Bose–Bose mixture on the honeycomb lattice at filling 1/2 + 1/2

Each site of the infinite honeycomb lattice holds any number of bosons a and b, with n = n_a + n_b. A site has 3 neighbours.
H = −Σ_⟨ij⟩ K_ij + Σ u_i, with K_ij = a_i†a_j + ¼b_i†b_j + h.c. and u = (3/2)n_a(n_a − 1) + (3/2)n_b(n_b − 1) − ¾n_a n_b.
Bound e, the lowest energy per site at mean density ⟨n_a⟩ = 1/2 and ⟨n_b⟩ = 1/2.

Bounds and percentage ranges are rounded outwards (lower ends down, upper ends up), and the tail's coefficients down. Gaps and other percentages come from the printed numbers.

Anderson's bound writes H as a sum of overlapping cluster Hamiltonians h, each at least its lowest level. A chemical potential handles the density: replacing u by v = u + 2.1n_a + 0.7n_b shifts e by 1.4. Each h conserves N = Σ n, so small N can be diagonalized (levels at or near the minimum are rounded down, to certified floors). For the tail of large N, h is bounded by a sum of one-site floors, since K_ij ≤ κ_i + κ_j with κ = n_a + ¼n_b, and minimizing over the composition gives u ≥ (9/16)n² − (3/2)n. Of the coefficients of n_a and n_b, the lower is used for n.
A bond has h = −K₁₂ + (1/3)(v₁ + v₂). On |a, b⟩, |ab, 0⟩ (symmetrized) it is [14/15, −5/4; −5/4, 41/60]. For N = 0…7 the lowest levels, with their (N_a, N_b), are 0, −0.3 (1, 0), −0.448 (1, 1), −0.436 (2, 1), −0.406 (2, 2), −0.041 (3, 2), 0.447 (3, 3), 1.169 (4, 3). For whole n the floor is 0.1875n² − 0.8n ≥ 0.6n − 2.6 on each end, so h ≥ 0.6N − 5.2, which is at least −0.4 from N = 8 on. So e ≥ −1.4 + 3/2 × (−0.448) ≥ −2.072.

For the star of bonds around a site, let h be 0.59u + 1.35n_a + 0.36n_b at the centre, plus the mean of 0.41u + 1.39n_a + 0.3n_b − 1.5K over its 3 neighbours. For N = 0…7 the lowest levels, with their (N_a, N_b), are 0, −0.066 (1, 0), −0.148 (1, 1), −0.141 (1, 2), −0.1504 (2, 2), −0.109 (2, 3), −0.019 (3, 3), 0.089 (3, 4), and none is below 0.271 from there to N = 13. For whole n the floor is 0.33187n² − 1.035n ≥ 0.3n − 1.34252 on the centre and 0.076875n² − (29/120)n ≥ 0.3n − 281/300 on each of 3 tips, so h ≥ 0.3N − 4.15252, which is at least 0.0474 from N = 14 on. The stars add up to H with u replaced by u + 2.74n_a + 0.66n_b, so e ≥ −1.7 − 0.1504 ≥ −1.851.

Trial states bound e from above. The best Gutzwiller product of one-site states that was found has probabilities P(0), P(1), … ≈ 0.314, 0.419, 0.224, 0.040, 0.003, <0.001, … with |⟨a⟩| = 0.69 and |⟨b⟩| = 0.61. From its unrounded amplitudes, on-site energy 0.028 and hopping −1.699 give e ≤ −1.671. Products of clusters of 2 sites, holding 1/3 of the bonds, give −1.683.

In the table, a cluster's bonds first have equal weights within a class, each with its share of its ends. Then each u, n_a, n_b and bond gets its own weight. The chemical potential is optimized for every entry. Sectors up to the listed N are certified one by one, on symmetric states, which hold the lowest level by Perron–Frobenius. Gaps from the reweighted bounds to −1.683 are relative to T = 1.70, the size of the hopping energy in the cluster product.
clusters | sites | N ≤ | states in the largest sector | e ≥ (equal) | e ≥ (reweighted) | gap | seconds
bonds | 2 | 18 | 50 | −2.072 | −2.072 | 23% | 0.6
pairs of adjacent bonds | 3 | 13 | 512 | −1.889 | −1.887 | 12% | 3
stars | 4 | 16 | 4853 | −1.852 | −1.851 | 9.9% | 9

For the stars, leaving the weights of n or of u unoptimized gives −1.851 or −1.852. With all weights free, also making equivalent sites agree on every P(n) up to n = 4 adds nothing visible. At the reweighted optimum (−1.851) the 4-site cluster has N = 4, and P(n) ≈ 0.298, 0.433, 0.242, 0.027, <0.001, … on a site of degree 3, against 0.313, 0.419, 0.226, 0.039, 0.003, <0.001, … in the cluster product. Thus −1.851 ≤ e ≤ −1.683, and the Gutzwiller bound is too high by 0.70% to 11% of T.

With the hopping scaled by s, using reweighted pairs of adjacent bonds:
s | e ≥ | Gutzwiller e ≤
1/4 | −0.609 | −0.507
1/2 | −1.011 | −0.857
3/4 | −1.443 | −1.253
5/4 | −2.338 | −2.101
3/2 | −2.793 | −2.539
2 | −3.711 | −3.432
As e is concave in s, the true hopping energy at s = 1 is at least (−3.711 + 1.683)/1 = −2.028 and at most (−1.683 + 0.609)/0.75 = −1.432.